Blume–Capel model on the star lattice, with J₁, J₂, J₃, J₄, h and D

The infinite star lattice has sites (0,−5), (−5,0), (5,0), (3,1), (1,3), (0,5), repeated with periods (4,4) and (−4,8), with metric R² = x² + xy + y². Each site has a spin S = 0 or ±1, and H = Σ J SᵢSⱼ + Σ D Sᵢ² − Σ h Sᵢ, counting each pair once, with couplings labelled by symmetry class.

class | R² | example | pairs per site
1 | 3 | (5,0) to (3,1) | 1
2 | 4 | (3,1) to (1,3) | 1/2
3 | 13 | (5,0) to (1,3) | 2
4 | 25 | (5,0) to (0,5) | 1

Bound the ground-state energy per site, E₀, for (J₁, J₂, J₃, J₄, h, D) = (8, −5, 2, −1, 2, 8), (8, 4, 2, −1, 20, −1), (6, 6, −3, 3, 11, 7) and (4, 3, 1, 1, 10, 2).

With spatial averages M = ⟨S⟩, Q = ⟨S²⟩ and C = ⟨SᵢSⱼ⟩, the energy per site is E = J₁C₁ + (1/2)J₂C₂ + 2J₃C₃ + J₄C₄ − hM + DQ. An inequality that holds in every state of a small cluster can be averaged over all the cluster's symmetry images. That makes it a linear constraint on these moments in any configuration, periodic or not. Below, a, b, c, … are the values on a cluster's sites, in order, and brackets give the classes of their pairs. Each step adds a constraint that the last optimum violates, and minimizes E again. The steps were picked from a wider search, with the final certificate known.

For (8, −5, 2, −1, 2, 8), E = −2M + 8Q + 8C₁ − (5/2)C₂ + 4C₃ − C₄. Term by term, E ≥ −35/2 at the moments (M, Q, C₁, C₂, C₃, C₄) = (1, 0, −1, 1, −1, 1).
On the site a (3,1), the integer N = a has ⟨N⟩ = M and ⟨N²⟩ = Q, so N(N−1) ≥ 0 gives L₁ = −M + Q ≥ 0. It was −1 at the last optimum; now linear programming gives E ≥ −31/2 at (0, 0, −1, 1, −1, 1).
On (5,0), (3,1) [in class 1], (a+b)(a+b+1) ≥ 0 gives L₂ = M + Q + C₁ ≥ 0. It was −1; now E ≥ −25/2 at (1/2, 1/2, −1, 1, −1, 1).
On the sites of L₂, (a+b)(a+b−1) ≥ 0 gives L₃ = −M + Q + C₁ ≥ 0. It was −1; now E ≥ −15/2 at (0, 0, 0, 1, −1, 1).
On (3,1), (1,3) [in class 2], (a−b)(a−b−1) ≥ 0 gives L₄ = Q − C₂ ≥ 0. It was −1, but (0, 1, −1, 1, −1, 1) still reaches −15/2.
On the triangle a (4,−1), b (5,0), c (1,3) [ab in class 1; ac, bc in 3], (a+b+c)(a+b+c−1) ≥ 0 gives L₅ = −3M + 3Q + 2C₁ + 4C₃ ≥ 0. It was −3; now E ≥ −9/2 at (0, 1, −1, 1, −1/4, 1).
On (4,−1), (5,0), (3,1) [all pairs in class 1], (a+b+c)(a+b+c+1) ≥ 0 gives L₆ = M + Q + 2C₁ ≥ 0. It was −1; now E ≥ −13/6 at (1/3, 1, −2/3, 1, −1/6, 1).
On the sites of L₆, (a+b+c)(a+b+c−1) ≥ 0 gives L₇ = −M + Q + 2C₁ ≥ 0. It was −2/3; now E ≥ −3/2 at (0, 1, −1/2, 1, −1/2, 1).
On the sites of L₆, ab + ac + bc ≥ −1 in all 3³ states, so L₈ = 1 + 3C₁ ≥ 0. It was −1/2; now E ≥ −4/3 at (0, 2/3, −1/3, 2/3, −1/3, 1).
On (5,0), (0,5) [in class 4], (a−b)(a−b−1) ≥ 0 gives L₉ = Q − C₄ ≥ 0. It was −1/3; now E ≥ −1 at (0, 2/3, −1/3, 2/3, −1/3, 2/3).
The certificate is E + 1 = (5/2)L₄ + L₅ + (5/4)L₆ + (1/4)L₇ + L₈ + L₉, in which no term is negative. From above, a search of periodic cells suggests S = −1 where x ≡ 0, 5, 7 mod 12; S = +1 for 1, 3, 8; otherwise S = 0 (18-site cell). Per cell SᵢSⱼ sums to −6 over 18, 6 over 9, −12 over 36 and 12 over 18 pairs, which matches the optimum, so E₀ = −1.
Relative to the ordering energy (a uniformly random configuration’s energy minus this one’s), 16/3 + 1 = 19/3, the gap went 261%, 229%, 182%, 103%, 103%, 55%, 18%, 7.9%, 5.3%, 0, and dropping one constraint reopens it to 24% (L₄), 47% (L₅), 6.6% (L₆), 1.3% (L₇), 7.9% (L₈) or 5.3% (L₉). For general couplings the multipliers are −J₂/2 on L₄, J₃/2 on L₅, (J₂ + 2J₄ − 2h + 2D)/4 on L₆, (J₂ − 6J₃ + 2J₄ + 2h + 2D)/4 on L₇, (J₁ − J₂ + 2J₃ − 2J₄ − 2D)/3 on L₈ and −J₄ on L₉. Varying J₃ alone, the proof holds for 1/2 ≤ J₃ ≤ 13/6.

For (8, 4, 2, −1, 20, −1), E = −20M − Q + 8C₁ + 2C₂ + 4C₃ − C₄. With L₁ to L₉, E ≥ −24 at (1, 1, 0, −1, 0, 1).
On the sites of L₂, (a+b−1)(a+b−2) ≥ 0 gives L₁₀ = 1 − 3M + Q + C₁ ≥ 0. It was −1; now E ≥ −92/5 at (3/5, 1, −1/5, −1, −1/5, 1).
On the sites of L₄, (a+b)(a+b−1) ≥ 0 gives L₁₁ = −M + Q + C₂ ≥ 0. It was −3/5; now E ≥ −86/5 at (3/5, 1, −1/5, −2/5, −1/5, 1).
On the sites of L₂, −a − b + ab ≥ −1 in all 3² states, so L₁₂ = 1 − 2M + C₁ ≥ 0. It was −2/5; now E ≥ −16 at (1, 1, 1, 0, −1/2, 1).
On (5,0), (1,3) [in class 3], (a+b)(a+b−1) ≥ 0 gives L₁₃ = −M + Q + C₃ ≥ 0. It was −1/2; now E ≥ −74/5 at (3/5, 1, 1/5, −2/5, −2/5, 1).
On the sites of L₁₃, −a − b + ab ≥ −1 in all 3² states, so L₁₄ = 1 − 2M + C₃ ≥ 0. It was −3/5; now E ≥ −14 at (1/3, 1, −1/3, −2/3, −1/3, 1).
On the sites of L₄, −a − b + ab ≥ −1 in all 3² states, so L₁₅ = 1 − 2M + C₂ ≥ 0. It was −1/3; now E ≥ −40/3 at (1/3, 1, −1/3, −1/3, −1/3, 1).
On a (4,−1), b (5,0), c (3,1), d (1,3) [ab, ac, bc in 1; cd in 2; ad, bd in 3], N = a+b+c+d has ⟨N⟩ = 4M and ⟨N²⟩ = 4Q + 6C₁ + 2C₂ + 4C₃, so (N−1)(N−2) ≥ 0 gives L₁₆ = 1 − 6M + 2Q + 3C₁ + C₂ + 2C₃ ≥ 0. It was −1; now E ≥ −12 at (1/2, 1, 0, 0, 0, 1).
The certificate is E + 12 = 4L₁₂ + (4/3)L₁₄ + (2/3)L₁₅ + (4/3)L₁₆ + (11/3)(1 − Q) + (1 − C₄). Take S = −1 at (−1,−3), (4,−3), (7,0), (−4,3), (1,3), (1,8); otherwise S = +1, with periods (8,8), (−8,16) (24-site cell). Per cell SᵢSⱼ sums to 0 over 24, 0 over 12, 0 over 48 and 24 over 24 pairs, which matches the optimum, so E₀ = −12.
Relative to the ordering energy, −2/3 + 12 = 34/3, the gap went 106%, 56%, 46%, 35%, 25%, 18%, 12%, 0, and dropping one constraint reopens it to 12% (L₁₂), 8.8% (L₁₄), 3.5% (L₁₅) or 12% (L₁₆). As C₁ = −(2/3)L₁₄ − (1/3)L₁₅ + (1/3)L₁₆ + (2/3)(1 − Q), any configuration within ε of E₀ has −(1/2)ε ≤ C₁ ≤ (1/4)ε.

For (6, 6, −3, 3, 11, 7), E = −11M + 7Q + 6C₁ + 3C₂ − 6C₃ + 3C₄. With L₁ to L₁₆, E ≥ −11 at (1/2, 1/2, 0, 0, 1, −1).
On the sites of L₉, (a+b)(a+b−1) ≥ 0 gives L₁₇ = −M + Q + C₄ ≥ 0. It was −1; now E ≥ −8 at (1/2, 1/2, 0, 0, 1, 0).
On the sites of L₅, (a+b−c)(a+b−c−1) ≥ 0 gives L₁₈ = −M + 3Q + 2C₁ − 4C₃ ≥ 0. It was −3; now E ≥ −14/3 at (1/3, 1, −1/3, −1/3, 1/2, −2/3).
On the sites of L₉, −a − b + ab ≥ −1 in all 3² states, so L₁₉ = 1 − 2M + C₄ ≥ 0. It was −1/3; now E ≥ −9/2 at (1/6, 5/6, −1/3, −2/3, 5/12, −2/3).
On the sites of L₅, ab − ac − bc ≥ −1 in all 3³ states, so L₂₀ = 1 + C₁ − 2C₃ ≥ 0. It was −1/6; now E ≥ −17/4 at (1/4, 3/4, −1/4, −1/2, 3/8, −1/2).
On a (4,−3), b (4,−1), c (5,0), d (7,0), e (3,1), f (1,3), add these lines, whose means follow the arrows:
  −(a + d + f) − 2(b + c + e) → −9M
  2(b² + c² + e²) + a² + d² + f² → 9Q
  2(bc + be + ce) → 6C₁
  2(ab + cd + ef) → 6C₂
  −3(ac + ae + bd + bf + cf + de) → −18C₃
Over 3⁶ states the least sum is −6, so L₂₁ = 2 − 3M + 3Q + 2C₁ + 2C₂ − 6C₃ ≥ 0. It was −1/4; now E ≥ −4 at (1/3, 2/3, −1/6, −1/3, 1/3, −1/3).
The certificate is E + 4 = 2L₇ + L₁₅ + 2L₁₇ + L₁₉ + L₂₁. Take S = 0 at (3,−4), (7,0), (−4,1), (1,3); S = −1 at (−1,−3), (4,−1), (−3,4), (0,5), (5,7); otherwise S = +1, with periods (12,0), (0,12) (18-site cell). Per cell SᵢSⱼ sums to −5 over 18, −5 over 9, 12 over 36 and −10 over 18 pairs, and the moments are (2/9, 7/9, −5/18, −5/9, 1/3, −5/9), so E₀ = −4.
Relative to the ordering energy, 14/3 + 4 = 26/3, the gap went 81%, 46%, 7.7%, 5.8%, 2.9%, 0, and dropping one constraint reopens it to 4.6% (L₇), 3.8% (L₁₇), 2.3% (L₁₉) or 2.9% (L₂₁). Dropping just L₁₅ costs nothing. In this structure (8,1), (0,5) and (5,7) and their periodic copies can each change at no cost, and no two share a term, so the residual entropy is at least (1/6) ln 2 per site.

For (4, 3, 1, 1, 10, 2), E = −10M + 2Q + 4C₁ + (3/2)C₂ + 2C₃ + C₄. With L₁ to L₂₁, E ≥ −19/6 at (1/3, 1, −1/3, −1/3, 1/6, −1/3).
On the sites of L₂₁, add:
  −2(a + d + f) − 6(b + c + e) → −24M
  2(b² + c² + e²) → 6Q
  4(bc + be + ce) → 12C₁
  2(ab + cd + ef) → 6C₂
  ac + ae + bd + bf + cf + de → 6C₃
Over 3⁶ states the least sum is −6, so L₂₂ = 1 − 4M + Q + 2C₁ + C₂ + C₃ ≥ 0. It was −1/6; now E ≥ −3 at (1/2, 9/14, 0, 0, 5/14, 0).
On the sites of L₆, (a+b+c−1)(a+b+c−2) ≥ 0 gives L₂₃ = 2 − 9M + 3Q + 6C₁ ≥ 0. It was −4/7, but (1/2, 5/6, 0, 0, 1/6, 0) still reaches −3.
On a (1,−4), b (4,−1), c (3,1), d (−4,3) [bc in 1; ab in a further class 5, with R² = 27; ac, ad, cd in a further class 7, with R² = 39; bd in a further class 8′, with R² = 48], N = 3b+c−2a−2d has ⟨N⟩ = 0 and ⟨N²⟩ = 18Q + 6C₁ − 12C₅ − 12C₈′, so N(N−1) ≥ 0 gives 3Q + C₁ − 2C₅ − 2C₈′ ≥ 0. On a (4,−1), b (5,0), c (3,1), d (8,1), e (0,5) [ab, ac, bc in 1; bd, ce in 3; be, cd in 4; ad, ae in a further class 6, with R² = 28; de in 8′], N = 3a+b+c−d−e has ⟨N⟩ = 3M and ⟨N²⟩ = 13Q + 14C₁ − 4C₃ − 4C₄ − 12C₆ + 2C₈′, so (N−1)(N−2) ≥ 0 gives 2 − 9M + 13Q + 14C₁ − 4C₃ − 4C₄ − 12C₆ + 2C₈′ ≥ 0. On a (4,−1), b (5,0), c (7,0), d (3,1), e (1,3) [ab, ad, bd in 1; bc, de in 2; ac, ae, be, cd in 3; ce in 5], N = 2a+2b+c+2d+e has ⟨N⟩ = 8M and ⟨N²⟩ = 14Q + 24C₁ + 8C₂ + 16C₃ + 2C₅, so (N−3)(N−4) ≥ 0 gives 6 − 28M + 7Q + 12C₁ + 4C₂ + 8C₃ + C₅ ≥ 0. On a (4,−1), b (5,0), c (3,1), d (1,3), e (−1,4), f (0,5) [ab, ac, bc, de, df, ef in 1; cd in 2; ad, bd, ce, cf in 3; ae, bf in 4; af, be in 6], N = a+b+2c+2d+e+f has ⟨N⟩ = 8M and ⟨N²⟩ = 12Q + 20C₁ + 8C₂ + 16C₃ + 4C₄ + 4C₆, so (N−3)(N−4) ≥ 0 gives 3 − 14M + 3Q + 5C₁ + 2C₂ + 4C₃ + C₄ + C₆ ≥ 0. Adding these four with weights 1, 1, 2 and 12 cancels C₅, C₆ and C₈′ and leaves L₂₄ = 50 − 233M + 66Q + 99C₁ + 32C₂ + 60C₃ + 8C₄ ≥ 0. It was −3/2, but (9/19, 1, −1/19, 0, 0, −1/19) still reaches −3.
On a (4,−1), b (5,0), c (3,1), d (1,3), e (−1,4), f (0,5), add:
  −5(a + b + e + f) − 12(c + d) → −44M
  4(c² + d²) → 8Q
  5(ac + bc + de + df) + 3(ab + ef) → 26C₁
  8cd → 8C₂
  3(ad + bd + ce + cf) → 12C₃
Over 3⁶ states the least sum is −14, so L₂₅ = 7 − 22M + 4Q + 13C₁ + 4C₂ + 6C₃ ≥ 0. It was −2/19; now E ≥ −1961/654 at (145/327, 97/109, −37/327, −1/327, 37/327, −37/327).
The certificate is E + 1961/654 = (73/436)L₁₂ + (97/109)L₁₉ + (181/218)L₂₂ + (7/654)L₂₃ + (3/218)L₂₄ + (25/436)L₂₅. Take S = 0 at (3,1), (1,3); S = −1 at (1,−4), (4,−3), (−5,0), (7,0), (−3,4), (0,7); otherwise S = +1, with periods (8,8), (−8,16) (24-site cell). Per cell SᵢSⱼ sums to −4 over 24, −1 over 12, 8 over 48 and −4 over 24 pairs, and the moments are (5/12, 11/12, −1/6, −1/12, 1/6, −1/6), so −1961/654 ≤ E₀ ≤ −71/24. The gap, (3/218)·(35/12) = 35/872, comes from L₂₄ = 35/12. The search did not close it.
Relative to the ordering energy, 4/3 + 71/24 = 103/24, the gap went 4.9%, 0.97%, 0.97%, 0.97%, 0.94%, and dropping one constraint widens it to 1.2% (L₁₂), 10% (L₁₉), 1.9% (L₂₂), 0.97% (L₂₃), 0.97% (L₂₄) or 0.97% (L₂₅). The simpler choice of S = 0 where 7x + 2y ≡ 2, 10 mod 18; S = −1 for 5, 7; otherwise S = +1 (18-site cell) has moments (4/9, 8/9, −1/9, −1/9, 2/9, −1/9), so the certificate's nonzero terms are L₂₄ = 3 and L₂₅ = 2/9, and it lies (3/218)·3 + (25/436)·(2/9) = 53/981 above the lower bound.

The searches whose results were kept took 1 s.